At which order in the interaction does each density-matrix bound fail? NSiO⁻, (8e, 6o)

The model geometry is linear, with these bond lengths in Å: Si–N 1.58; Si–O 1.56. H is the Coulomb Hamiltonian of 8 electrons in the 6 active orbitals of a ¹A₁ CASSCF/cc-pVDZ solution, with 11 inner orbitals (9 a₁, 1 b₁, 1 b₂) kept full. The orbitals listed are the canonical Hartree–Fock orbitals of this H. This finite model is defined by its integrals in double precision, and its lower bounds say nothing about the continuum.

Orbitals (C2v labels; main atomic weights):
1 (b₁), 2 (b₂): π(Si–O); O 2p 79%, Si 3p 19%
3 (b₁), 4 (b₂): π(Si–N); N 2p 66%, Si 3p 20%
5 (b₁), 6 (b₂): π*(Si–N, Si–O); Si 3p 56%, N 2p 31%

The determinant Φ with occupations |222200⟩ lies at −418.1665 hartree. E is H's lowest singlet eigenvalue, in millihartree (mEh) from there, and −E will be called the correlation energy. Now let F be Φ's Fock operator and H(λ) = F + λ(H − F), with integrals again in double precision. E(λ) is its lowest singlet eigenvalue minus ⟨Φ|H(λ)|Φ⟩. How do the lower bounds on E(λ)/λ² depend on λ?

Energy bounds are rounded outwards (lower ones down, upper ones up). The gaps and percentages that follow come from the printed numbers.

⟨H⟩ is linear in the one- and two-electron density matrices (the moments), so its minimum under conditions that every state obeys is a lower bound, here certified in interval arithmetic. The minimizing moments are called the optimum. With annihilators a, occupations n = a†a and their total N, ⟨B†B⟩ ≥ 0 for any linear combination B of monomials aa (D), a†a† (Q) or a†a (G). For aaa (T1) or a†aa (T2), the three-electron terms cancel in ⟨B†B + BB†⟩ ≥ 0. The moments are spin-invariant, and obey the sum rules ⟨X(N − 8)⟩ = ⟨XS_z⟩ = 0 for X = 1 or a†a.

The orbital energies are −257, −257, −121, −121, 515, 515 mEh. As λ → 0, E/λ² tends to the MP2 energy. In it, moving electrons i,j → a,b gives −c(x² + y² − xy)/Δ, with the repulsion integrals x = (i,a|j,b) and y = (i,b|j,a), the rise Δ in orbital energies, and c = 1, 2 or 4 orderings of the indices. The largest terms are:
3,4 → 5,6: (3,5|4,6) = −105 and (3,6|4,5) = −12, so −4×(105² + 12² − 105×12)/1272 = −31.2
4,4 → 6,6: (4,6|4,6) = 128, so −128²/1272 = −12.9
3,3 → 5,5: (3,5|3,5) = 128, so −128²/1272 = −12.9
1,2 → 5,6: (1,5|2,6) = −29 and (1,6|2,5) = −4, so −4×(29² + 4² − 29×4)/1544 = −1.9
1,1 → 5,5: (1,5|1,5) = 37, so −37²/1544 = −0.9
2,2 → 6,6: (2,6|2,6) = 37, so −37²/1544 = −0.9
From unrounded integrals, all terms add up to −62.30 (uncertified).

Bounds on E/λ², from above by the numerically exact full-CI state Ψ, with each gap as a share of that correlation energy. Pauli caps each spin orbital at one electron, and – was not solved.
λ | weight of Φ | upper | D+Pauli | DQ | DG | DQG | DQG+T1 | DQG+T1+T2
1/32 | 0.99995 | −62.5023 | −130715 (209036%) | −184.7 (196%) | −66.26 (6.0%) | −62.5734 (0.11%) | −62.5085 (0.0099%) | –
1/16 | 0.99981 | −62.7120 | −66062 (105242%) | −186.6 (198%) | −66.62 (6.2%) | −62.7870 (0.12%) | −62.7251 (0.021%) | –
1/8 | 0.9992 | −63.1406 | −33734 (53327%) | −190.7 (202%) | −67.35 (6.7%) | −63.2382 (0.15%) | −63.1793 (0.061%) | −63.1420 (0.0022%)
1/4 | 0.9968 | −64.0361 | −17557 (27317%) | −199.2 (211%) | −68.93 (7.6%) | −64.2318 (0.31%) | −64.1700 (0.21%) | −64.0468 (0.017%)
1/2 | 0.9864 | −66.0110 | −9421 (14172%) | −218.1 (230%) | −72.69 (10%) | −66.618 (0.92%) | −66.525 (0.78%) | −66.0966 (0.13%)
1 | 0.935 | −71.299 | −5160 (7137%) | −258.5 (263%) | −84.23 (18%) | −73.78 (3.5%) | −73.31 (2.8%) | −71.961 (0.93%)
2 | 0.229 | −115.012 | −2800 (2335%) | −368 (220%) | −156.0 (36%) | −120.69 (4.9%) | −119.94 (4.3%) | −116.152 (0.99%)
−1/2 | 0.9890 | −59.4271 | −13911 (23309%) | −160.4 (170%) | −62.30 (4.8%) | −60.091 (1.1%) | −59.915 (0.82%) | −59.4512 (0.041%)
−1 | 0.947 | −59.452 | −7555 (12608%) | −176.9 (198%) | −68.51 (15%) | −65.83 (11%) | −65.21 (9.7%) | −59.805 (0.59%)
seconds at λ = 1 | – | – | 0.01 | 0.02 | 0.03 | 0.04 | 0.09 | 0.4

If a gap in E goes as λᵖ, then doubling λ multiplies the gap in E/λ² by 2ᵖ⁻².
conditions | λ | p
D+Pauli | 1/32 to 1/16 | 2 + log₂(65999.288/130652.4977) = 1.0
DQ | 1/32 to 1/16 | 2 + log₂(123.888/122.1977) = 2.0
DG | 1/32 to 1/16 | 2 + log₂(3.908/3.7577) = 2.1
DQG | 1/32 to 1/16 | 2 + log₂(0.0750/0.0711) = 2.1
DQG+T1 | 1/32 to 1/16 | 2 + log₂(0.0131/0.0062) = 3.1
DQG+T1+T2 | 1/4 to 1/2 | 2 + log₂(0.0856/0.0107) = 5.0
To judge by these couplings: D+Pauli fails already at first order; DQ, DG and DQG get the second-order (MP2) term wrong; DQG+T1+T2 has an error that falls much faster than λ²; the order is not clear for DQG+T1.

An eigenvalue is the least value of a condition's mean square over B with coefficients of norm 1. These are uncertified, like the moments below (– if above −10⁻⁵).
λ | 1/8 | 1/4 | 1/2 | 1 | 2 | −1/2 | −1
G at the DQ optimum | −0.0092 | −0.039 | −0.17 | −0.57 | −1.0 | −0.085 | −0.41
T1 at the DQG optimum | – | −0.00003 | −0.00016 | −0.0017 | −0.027 | −0.00012 | −0.0032
T2 at the DQG optimum | −0.00001 | −0.00005 | −0.00025 | −0.0028 | −0.079 | −0.00019 | −0.0095

At λ = 1/4, the DQ optimum violates G, for example on orbitals 3, 4 [π(Si–N)] and 5, 6 [π*(Si–N, Si–O)]. Take B₁ = a†₆↑a₄↑, B₂ = a†₅↓a₃↓ and B₃ = a†₃↑a₅↑.
rounded mean of | Ψ | DQ
B₁†B₁ = n₄↑(1−n₆↑) = n₄↑ − n₄↑n₆↑ | 0.998 | 0.995
B₂†B₂ = n₃↓(1−n₅↓) = n₃↓ − n₃↓n₅↓ | 0.998 | 0.995
B₃†B₃ = (1−n₃↑)n₅↑ = n₅↑ − n₃↑n₅↑ | 0.001 | 0.005
B₁†B₂ = a†₄↑a₆↑a†₅↓a₃↓ = −a†₄↑a†₅↓a₆↑a₃↓ | −0.001 | 0.000
B₁†B₃ = a†₄↑a₆↑a†₃↑a₅↑ = a†₃↑a†₄↑a₆↑a₅↑ | 0.018 | 0.071
B₂†B₃ = a†₃↓a₅↓a†₃↑a₅↑ = a†₃↑a†₃↓a₅↓a₅↑ | −0.026 | −0.072
For B = B₁ − B₂ − 10B₃, the last column gives ⟨B†B⟩ = 0.995 + 0.995 + 100×0.005 − 2×0.000 − 20×0.071 − 20×0.072 = −0.370, against 1.218 in Ψ.

At λ = 1/4, the DQG optimum violates T1, for example on orbitals 1 [π(Si–O)], 3, 4 [π(Si–N)] and 5, 6 [π*(Si–N, Si–O)]. Take B₁ = a₃↑a₁↓a₁↑, B₂ = a₆↓a₅↑a₄↑, B₃ = a₅↓a₅↑a₁↑ and B₄ = a₅↓a₅↑a₃↑, with {B₁†, B₂} = 0 (braces are anticommutators).
rounded mean of | Ψ | DQG
{B₁†, B₁} = n₁↑n₁↓n₃↑ + (1−n₁↑)(1−n₁↓)(1−n₃↑) = 1 − n₁↑ − n₁↓ − n₃↑ + n₁↑n₁↓ + n₁↑n₃↑ + n₁↓n₃↑ | 0.998357 | 0.998355
{B₂†, B₂} = n₄↑n₅↑n₆↓ + (1−n₄↑)(1−n₅↑)(1−n₆↓) | 0.000921 | 0.000927
{B₃†, B₃} = n₁↑n₅↑n₅↓ + (1−n₁↑)(1−n₅↑)(1−n₅↓) | 0.000722 | 0.000726
{B₄†, B₄} = n₃↑n₅↑n₅↓ + (1−n₃↑)(1−n₅↑)(1−n₅↓) | 0.000059 | 0.000049
{B₁†, B₃} = [n₁↑ + (1−n₁↑)]a†₁↓a†₃↑a₅↓a₅↑ = a†₁↓a†₃↑a₅↓a₅↑ | −0.003105 | −0.003054
{B₁†, B₄} = [n₃↑ + (1−n₃↑)]a†₁↑a†₁↓a₅↓a₅↑ = a†₁↑a†₁↓a₅↓a₅↑ | −0.005804 | −0.006231
{B₂†, B₃} = [n₅↑ + (1−n₅↑)]a†₄↑a†₆↓a₅↓a₁↑ = a†₄↑a†₆↓a₅↓a₁↑ | −0.000021 | −0.000022
{B₂†, B₄} = [n₅↑ + (1−n₅↑)]a†₄↑a†₆↓a₅↓a₃↑ = a†₄↑a†₆↓a₅↓a₃↑ | 0.000112 | 0.000111
{B₃†, B₄} = [n₅↑n₅↓ − (1−n₅↑)(1−n₅↓)]a†₁↑a₃↑ = −(1 − n₅↑ − n₅↓)a†₁↑a₃↑ | 0.000099 | 0.000102
For B = B₁ − 15B₂ − 14B₃ + 122B₄, the last column gives ⟨B†B + BB†⟩ = 0.998355 + 225×0.000927 + 196×0.000726 + 14884×0.000049 + 28×0.003054 − 244×0.006231 − 420×0.000022 − 3660×0.000111 − 3416×0.000102 = −0.120242, against 0.139090 in Ψ.

At λ = 1/4, the DQG optimum violates T2, for example on orbitals 3, 4 [π(Si–N)] and 5, 6 [π*(Si–N, Si–O)]. Take B₁ = a†₆↓a₆↑a₅↑ and B₂ = a†₃↓a₆↑a₄↑.
rounded mean of | Ψ | DQG
{B₁†, B₁} = n₅↑n₆↑(1−n₆↓) + (1−n₅↑)(1−n₆↑)n₆↓ = n₆↓ + n₅↑n₆↑ − n₅↑n₆↓ − n₆↑n₆↓ | 0.000707 | 0.000700
{B₂†, B₂} = (1−n₃↓)n₄↑n₆↑ + n₃↓(1−n₄↑)(1−n₆↑) | 0.000019 | 0.000007
{B₁†, B₂} = [n₆↑ + (1−n₆↑)]a†₃↓a†₅↑a₆↓a₄↑ = a†₃↓a†₅↑a₆↓a₄↑ | −0.000097 | −0.000103
In the last column the cross term's size exceeds the Cauchy–Schwarz limit √(0.000700×0.000007) = 0.000070. For B = B₁ + 5B₂, ⟨B†B + BB†⟩ = 0.000700 + 25×0.000007 − 10×0.000103 = −0.000155, against 0.000212 in Ψ.

At λ = 2, the DQ optimum violates G, for example on orbitals 2 [π(Si–O)], 3 [π(Si–N)] and 6 [π*(Si–N, Si–O)]. Take B₁ = a†₃↑a₆↓ and B₂ = a†₃↑a₂↓.
rounded mean of | Ψ | DQ
B₁†B₁ = (1−n₃↑)n₆↓ = n₆↓ − n₃↑n₆↓ | 0.115 | 0.062
B₂†B₂ = n₂↓(1−n₃↑) = n₂↓ − n₂↓n₃↑ | 0.379 | 0.039
B₁†B₂ = (1 − n₃↑)a†₆↓a₂↓ | −0.047 | −0.353
In the last column the cross term's size exceeds the Cauchy–Schwarz limit √(0.062×0.039) = 0.049. For B = B₁ + B₂, ⟨B†B⟩ = 0.062 + 0.039 − 2×0.353 = −0.605, against 0.400 in Ψ.

At λ = −1, the DG optimum violates Q, for example on orbitals 1, 2 [π(Si–O)] and 3 [π(Si–N)]. Take B₁ = a†₁↑a†₂↑ and B₂ = a†₂↑a†₃↑.
rounded mean of | Ψ | DG
B₁†B₁ = (1−n₁↑)(1−n₂↑) = 1 − n₁↑ − n₂↑ + n₁↑n₂↑ | 0.0041 | 0.0100
B₂†B₂ = (1−n₂↑)(1−n₃↑) = 1 − n₂↑ − n₃↑ + n₂↑n₃↑ | 0.0009 | 0.0004
B₁†B₂ = (1 − n₂↑)a†₃↑a₁↑ | −0.0017 | −0.0080
In the last column the cross term's size exceeds the Cauchy–Schwarz limit √(0.0100×0.0004) = 0.0020. For B = B₁ + B₂, ⟨B†B⟩ = 0.0100 + 0.0004 − 2×0.0080 = −0.0056, against 0.0016 in Ψ.

The DQ gap is 14 times the DG gap with repulsion (λ = 1), and 13 times it with attraction (λ = −1).